28 free fermions in an undecomino

· A B · ·
C D E · ·
· F G H I
J K · · ·

A to K are unit squares. Spinless fermions fill the lowest 28 levels λₙ of the continuum −∇² in their union, which has hard walls. Bound each level and the total energy. Which level is sin πx sin πy?

Bounds are rounded outwards (lower ones down, upper ones up). Gaps and percentages come from the printed bounds.

With area 11, the Li–Yau bound on the sum is 2π×28²/11 ≥ 447.8. Cutting the region into rectangles, and freeing each side that isn't entirely wall, lowers every level. A rectangle's levels are π² times the sum of (half-waves/length)² along x and y:

piece | size | hard on | levels/π²
ABDE | 2×2 | right, top | (1/4)² + (1/4)² = 1/8; (1/4)² + (3/4)² = 5/8; (3/4)² + (1/4)² = 5/8; (3/4)² + (3/4)² = 9/8; (1/4)² + (5/4)² = 13/8; (5/4)² + (1/4)² = 13/8; (3/4)² + (5/4)² = 17/8; (5/4)² + (3/4)² = 17/8; (1/4)² + (7/4)² = 25/8; (5/4)² + (5/4)² = 25/8; (7/4)² + (1/4)² = 25/8; too high: (3/4)² + (7/4)² = 29/8
C | 1×1 | left, bottom, top | (1/2)² + 1 = 5/4; (3/2)² + 1 = 13/4; too high: (1/2)² + 2² = 17/4
F | 1×1 | left | (1/2)² + 0 = 1/4; (1/2)² + 1 = 5/4; (3/2)² + 0 = 9/4; (3/2)² + 1 = 13/4; too high: (1/2)² + 2² = 17/4
G | 1×1 | bottom | 0 + (1/2)² = 1/4; 1 + (1/2)² = 5/4; 0 + (3/2)² = 9/4; 1 + (3/2)² = 13/4; too high: 2² + (1/2)² = 17/4
HI | 2×1 | right, bottom, top | (1/4)² + 1 = 17/16; (3/4)² + 1 = 25/16; (5/4)² + 1 = 41/16; too high: (1/4)² + 2² = 65/16
JK | 2×1 | left, right, bottom | (1/2)² + (1/2)² = 1/2; 1 + (1/2)² = 5/4; (1/2)² + (3/2)² = 5/2; (3/2)² + (1/2)² = 5/2; 1 + (3/2)² = 13/4; too high: 2² + (1/2)² = 17/4

Hard partitions raise every level:

piece | size | levels/π²
ABDEFG | 2×3 | (1/2)² + (1/3)² = 13/36; (1/2)² + (2/3)² = 25/36; 1 + (1/3)² = 10/9; (1/2)² + 1 = 5/4; 1 + (2/3)² = 13/9; 1 + 1 = 2; (1/2)² + (4/3)² = 73/36; (3/2)² + (1/3)² = 85/36; (3/2)² + (2/3)² = 97/36; 1 + (4/3)² = 25/9; (1/2)² + (5/3)² = 109/36; (3/2)² + 1 = 13/4; 1 + (5/3)² = 34/9; (3/2)² + (4/3)² = 145/36; 2² + (1/3)² = 37/9; (1/2)² + 2² = 17/4; 2² + (2/3)² = 40/9; 1 + 2² = 5; 2² + 1 = 5; too high: (3/2)² + (5/3)² = 181/36
C | 1×1 | 1 + 1 = 2; 1 + 2² = 5; 2² + 1 = 5; too high: 2² + 2² = 8
HI, JK | 2×1 | (1/2)² + 1 = 5/4; 1 + 1 = 2; (3/2)² + 1 = 13/4; (1/2)² + 2² = 17/4; 1 + 2² = 5; 2² + 1 = 5; too high: (3/2)² + 2² = 25/4

Crouzeix–Raviart levels μₙ on triangles of diameter at most h give 1/λₙ ≤ 1/μₙ + (0.1893h)² (Liu). This proves λ₃₃ ≥ 48.3, which lets the Lehmann–Goerisch method turn 32 piecewise polynomial Ritz functions into lower bounds. Level by level, there are four lower bounds and two upper ones:

n | ≥ cut | ≥ enclosing 5×4 box | ≥ Liu | ≥ Lehmann | ≤ Ritz | ≤ partitioned
1 | 1.23 | 1.01 | 3.12 | 3.1474 | 3.1475 | 3.57
2 | 2.46 | 2.19 | 6.21 | 6.2565 | 6.2566 | 6.86
3 | 2.46 | 2.86 | 8.61 | 8.6978 | 8.6979 | 10.97
4 | 4.93 | 4.04 | 9.35 | 9.4497 | 9.4499 | 12.34
5 | 6.16 | 4.16 | 10.92 | 10.9986 | 10.9988 | 12.34
6 | 6.16 | 5.94 | 12.01 | 12.0911 | 12.0912 | 12.34
7 | 10.48 | 6.02 | 12.99 | 13.0746 | 13.0747 | 14.26
8 | 11.10 | 6.93 | 14.49 | 14.5995 | 14.5996 | 19.74
9 | 12.33 | 7.13 | 16.45 | 16.5808 | 16.5809 | 19.74
10 | 12.33 | 8.78 | 16.71 | 16.8222 | 16.8223 | 19.74
11 | 12.33 | 9.10 | 19.55 | 19.7331 | 19.7332 | 19.74
12 | 12.33 | 10.26 | 19.60 | 19.7392 | 19.7393 | 20.02
13 | 15.42 | 10.48 | 21.54 | 21.7900 | 21.7901 | 23.31
14 | 16.03 | 11.44 | 23.25 | 23.5075 | 23.5077 | 26.60
15 | 16.03 | 11.86 | 24.73 | 24.9926 | 24.9928 | 27.42
16 | 20.97 | 12.33 | 27.06 | 27.3885 | 27.3889 | 29.89
17 | 20.97 | 13.42 | 27.49 | 27.8753 | 27.8756 | 32.08
18 | 22.20 | 14.82 | 29.82 | 30.1855 | 30.1860 | 32.08
19 | 22.20 | 15.42 | 30.52 | 30.9468 | 30.9473 | 32.08
20 | 24.67 | 15.81 | 31.71 | 32.2049 | 32.2054 | 37.29
21 | 24.67 | 16.18 | 33.89 | 34.4324 | 34.4333 | 39.76
22 | 25.29 | 16.67 | 35.44 | 36.0220 | 36.0238 | 40.58
23 | 30.84 | 17.00 | 36.14 | 36.8184 | 36.8200 | 41.95
24 | 30.84 | 18.97 | 37.77 | 38.4414 | 38.4436 | 41.95
25 | 30.84 | 19.73 | 39.67 | 40.4656 | 40.4688 | 41.95
26 | 32.07 | 19.76 | 40.71 | 41.5199 | 41.5242 | 43.87
27 | 32.07 | 19.96 | 41.35 | 42.1803 | 42.1852 | 49.35
28 | 32.07 | 21.73 | 42.87 | 43.6924 | 43.7008 | 49.35

Below, bracketing sums the cut and partitioned columns, and the finer Liu row and the last row sum theirs. The other rows are separate runs. Rows with a polynomial degree use Lehmann–Goerisch and Ritz, on meshes that are plain or graded towards the re-entrant corners. Liu's totals are compared with the last upper bound.

method | size | total ≥ | total ≤ | gap/upper | time
bracketing | 6 and 4 pieces | 491 | 762 | 36% | –
Liu, h = 0.35 | 488 edges | 564.4 | – | 17% | 0.1 s
Liu, h = 0.088 | 8288 edges | 673.9 | – | 1.4% | 1.8 s
degree 2 | 137 functions | no bound, as Ritz value 32 is 52.27 | 731.7 | – | 10 ms
degree 3 | 337 functions | 631 | 689 | 8.4% | 60 ms
degree 3, graded | 847 functions | 660 | 687 | 3.9% | 0.1 s
degree 5, graded | 3901 functions | 683.654 | 683.686 | 0.0047% | 0.6 s

The function sin πx sin πy vanishes on every grid line, so 2π² = 19.739… is an exact level. Only the enclosure of λ₁₂ contains it, so it is that level, and simple. It has 11 nodal domains, where Courant's theorem allows 12.